TE gap above band 3 of a hexagonal photonic crystal of round holes, with plane group p31m

Light in the plane of an infinite crystal obeys −∇·(∇H/ε) = (2πν)² H, for the field perpendicular to the plane, where ν is 1 over the vacuum wavelength. The cell is spanned by two unit vectors 120° apart. With centres in fractional coordinates, ε = 1 in discs of radius 0.07 centred at (1/3, 2/3) and (2/3, 1/3); ε = 1 in discs of radius 0.15 centred at (0, 0.7), (0.3, 0.3) and (0.7, 0); and ε = 12 elsewhere. Bound max ν₃(k) and min ν₄(k) over the Brillouin zone.

Bounds, including that on |k|, are rounded outwards (lower ones down, upper ones up). So are the percentages that bound gap/midgap, which come from the printed bounds on ν.

Wave vectors are listed in the reciprocal basis, so exp(2πi G·r) is periodic for integers G = (h, j), and |G|² = (4/3)[h² + hj + j²]. The discs fill f = 2×π×0.07²/(√3/2) ≈ 0.03555 and 3×π×0.15²/(√3/2) ≈ 0.2449 of the cell. So 1/ε has mean 0.3404 and Fourier coefficients (11/12) × Σ f F S, where F = 2J₁(x)/x at x = 2π|G| × radius, and S is the mean of exp(−2πi G·r) over the centres. These are the first few, with each entry calculated from unrounded values:

G | G² | x | F | S | coefficient
(1, 0) | 4/3 | 0.51, 1.09 | 0.968, 0.859 | −0.5, 0.127 | 0.0088
(1, 1) | 4 | 0.88, 1.88 | 0.906, 0.617 | 1, −0.476 + 0.830i | −0.0363 + 0.1149i
(2, 0) | 16/3 | 1.02, 2.18 | 0.876, 0.514 | −0.5, −0.206 | −0.0380
(2, 1) | 28/3 | 1.34, 2.88 | 0.791, 0.266 | −0.5, −0.103 + 0.317i | −0.0190 + 0.0189i
(3, 0) | 12 | 1.52, 3.26 | 0.737, 0.144 | 1, 0.873 | 0.0522
(2, 2) | 16 | 1.76, 3.77 | 0.660, 0.013 | 1, −0.436 − 0.709i | 0.0202 − 0.0021i
(3, 1) | 52/3 | 1.83, 3.92 | 0.636, −0.019 | −0.5, 0.270 − 0.196i | −0.0115 + 0.0008i

Write [g] for a function's matrix in the kept plane waves. Ritz's method, with [1/ε], gives upper bounds. By Cauchy–Schwarz, multiplication by a positive g is at least the operator that is [1/g]⁻¹ on those waves and 0 on the rest. Apply that to g = 1/ε − 1/c, with a constant c > 12. The omitted waves then decouple and see ε = c. So replacing [1/ε] by 1/c + [1/g]⁻¹ gives lower bounds, so long as each omitted wave has |k + G|² ≥ cν².

Symmetry and time reversal leave 1/12 of the zone, a triangle with corners Γ = (0, 0), M = (1/2, 0) and K = (1/3, 1/3). There |k| ≤ 0.6667, so c = (least omitted |G| − 0.6667)²/0.51², rounded down, serves up to ν = 0.51. The usual inverse rule, [ε]⁻¹, is the limit c → ∞, which has no such guarantee. Where a coarse search puts the edges:

waves | next G² | c | ν₃ at Γ | ν₄ at M | ν₄ by the inverse rule | time
19 | 28/3 | 21.9 | [0.347, 0.520] | [0.357, 0.615] | 0.398 | 5 ms
61 | 76/3 | 73.3 | [0.359, 0.404] | [0.408, 0.497] | 0.413 | 16 ms
199 | 76 | 249 | [0.363, 0.380] | [0.414, 0.447] | 0.415 | 0.2 s
595 | 676/3 | 791 | [0.3641, 0.3728] | [0.416, 0.435] | 0.416 | 2.6 s

With 595 waves, the symmetry points and corners have:

k | vacuum ν² | ν₃ | ν₄
Γ | 0, 4/3 (×6) | [0.364, 0.373] | [0.425, 0.441]
M | 1/3 (×2), 1 (×2) | [0.320, 0.329] | [0.416, 0.435]
K | 4/9 (×3), 16/9 (×3) | [0.240, 0.249] | [0.480, 0.498]

The quadratic form is convex in k. So on a triangle, the top Ritz value in the centre's three lowest states is greatest at a corner, and bounds ν₃ from above. Five triangles give ν₃ ≤ 0.387:

corners | its ν there
Γ, (1/8, 0), (1/12, 1/12) | 0.387, 0.366, 0.363
(1/12, 1/12), (1/4, 0), (1/6, 1/6) | 0.364, 0.358, 0.329
(1/8, 0), (1/4, 0), (1/12, 1/12) | 0.366, 0.353, 0.362
(1/6, 1/6), M, K | 0.338, 0.364, 0.276
(1/4, 0), M, (1/6, 1/6) | 0.355, 0.351, 0.341

For ν₄, take the lower-bound form, replace it by its tangent in k at the centre, and add a large penalty, of rank three, on its own three lowest states there. The least eigenvalue is then at most ν₄², and concave in k, so it's least at a corner. Five triangles give ν₄ ≥ 0.399:

corners | its ν there
Γ, (1/4, 0), (1/6, 1/6) | 0.399, 0.416, 0.428
(1/6, 1/6), (1/3, 1/12), K | 0.431, 0.418, 0.467
(1/4, 0), M, (1/6, 1/6) | 0.416, 0.404, 0.427
(1/3, 1/12), (5/12, 1/6), K | 0.415, 0.440, 0.473
(1/3, 1/12), M, (5/12, 1/6) | 0.423, 0.407, 0.436

Now bisect the worst cell repeatedly, each half keeping its parent's bound if that is better.

triangles | max ν₃ ≤ | min ν₄ ≥ | gap/midgap ≥ | time
1 + 1 | 0.464 | 0.331 | not proved | 1.4 s
5 + 5 | 0.387 | 0.399 | 3.0% | 8.7 s
20 + 20 | 0.373 | 0.415 | 10.6% | 31 s

So 0.373 < ν < 0.415 has no TE mode. Conversely ν₃ ≥ 0.3641 at Γ and ν₄ ≤ 0.435 at M, which encloses both edges and limits the ratio to 17.8%. Before rounding, the cutoff's uncertainty in those two levels makes up nearly all of the enclosures' combined width. Those two Ritz states hold 95% and 82% of their electric energy where ε = 12.

TM modes fill this gap: band 4 runs from below 0.35 at M to above 0.416 at K and band 5 runs from below 0.371 at Γ to above 0.463 at M.

With 301 waves and other sizes:

radius | max ν₃ | min ν₄
0.055, 0.135 | [0.352, 0.363] | [0.386, 0.410]
0.065, 0.145 | [0.359, 0.371] | [0.404, 0.432]
0.075, 0.155 | [0.368, 0.382] | [0.425, 0.459]
0.085, 0.165 | [0.379, 0.397] | [0.449, 0.483]

Raising ε anywhere lowers every frequency, so 0.382 < ν < 0.404 stays free of TE modes even if each radius errs independently by up to 0.005.